A particle in a polyiamond of seven triangles

▼A ▲B ·· ▲C
▲D ▼E ▲F ▼G

These equilateral triangles of side 1 are joined along their common edges. Bound the lowest eigenvalue λ₁ of the continuum −∇² with hard walls. How much must be known about the higher levels?

Bounds are rounded outwards (lower ones down, upper ones up), and the tabulated levels μ are rounded down and Ritz values up. Gaps come from the printed bounds.

The area is 7√3/4, so Faber–Krahn gives λ₁ ≥ 5.994. Along the three lattice directions, chord lengths ℓ are at most (2, 2, 2) in E and F; (2, 2, 1) in B, D and G; (2, 1, 1) in A and C. Each chord costs at least π²/ℓ², |∇ψ|² is 2/3 of the three squared derivatives' sum, and no triangle has a smaller Σ1/ℓ² than the first, so λ₁ ≥ (2π²/3)(1/4 + 1/4 + 1/4) ≥ 4.934.

Crouzeix–Raviart functions are linear on each triangle and match only at edge midpoints. Their lowest level μ obeys μu = 16u − 4s, where s sums u over the other edges of an edge's two triangles. By Collatz–Wielandt, the largest s/u for any positive u on the 6 inner edges bounds μ from below:

edge | u | s | s/u ≤
AB | 10 | 23 | 2.300
BE | 23 | 10 + 20 + 24 = 54 | 2.348
CG | 6 | 13 | 2.167
DE | 20 | 23 + 24 = 47 | 2.350
EF | 24 | 23 + 20 + 13 = 56 | 2.334
FG | 13 | 6 + 24 = 30 | 2.308

So μ ≥ 16 − 4×47/20 = 33/5, from DE. Liu's bound 1/λ₁ ≤ 1/μ + (0.1893h)² allows for what such functions miss on triangles of side h. With h = 1 it gives λ₁ ≥ 5.337. From above, take a continuous piecewise linear ψ with these values on the lattice with h = 1/2, where dots lie on the wall:

 ·   ·   ·       ·
   ·   7   ·   ·   ·
     ·  16   ·   4   ·
   ·  14  17   9   ·
 ·   ·   ·   ·   ·

With Σψ² = 887 and Σψψ′ = 1035 over neighbouring pairs, λ₁ ≤ 32(2661 − 1035)/(2661 + 1035) ≤ 14.08. On finer meshes, the same two methods give:

h | edges | μ | lower | upper | gap/upper | time
1/2 | 33 | 9.067 | 8.38 | 14.08 | 40% | 5 ms
1/4 | 150 | 10.045 | 9.82 | 11.60 | 15% | 8 ms
1/8 | 636 | 10.412 | 10.35 | 10.95 | 5.5% | 20 ms
1/16 | 2616 | 10.55 | 10.53 | 10.75 | 2.0% | 70 ms (also bounding λ₂ to λ₅)

The finest mesh also proves λ₂ ≥ ρ = 16.6. For a normalized trial state u of energy Λ < ρ and a field σ with div σ = −Λu, let η² = ∫|σ − ∇u|². Lehmann–Goerisch gives 1/λ₁ ≤ 1/Λ + ρη²/(Λ²(ρ − Λ)).

degree | triangles | η² | lower | upper Λ | gap/upper | time
2 | 28 | 0.36 | 9.95 | 10.91 | 8.8% | 6 ms
4 | 28 | 0.082 | 10.46 | 10.692 | 2.2% | 10 ms
2 | 76, graded | 0.083 | 10.48 | 10.719 | 2.2% | 8 ms
4 | 124, graded | 0.00042 | 10.6393 | 10.64053 | 0.012% | 20 ms

Keep degree 4 without grading, whose lowest Ritz values are 10.70, 16.77, 22.29 and 28.16. With n states, ρ must bound level n + 1 and exceed the n-th of these.

n | source of ρ | ρ | λ₁ ≥ | gap/10.70
1 | two equal discs (Krahn–Szegő) | 11.9 | 9.93 | 7.2%
1 | h = 1/2 | 12.9 | 10.23 | 4.4%
1 | h = 1/4 | 15.4 | 10.42 | 2.6%
1 | h = 1/16 | 16.6 | 10.46 | 2.2%
2 | h = 1/16 | 22.1 | 10.53 | 1.6%
4 | h = 1/16 | 34.2 | 10.57 | 1.2%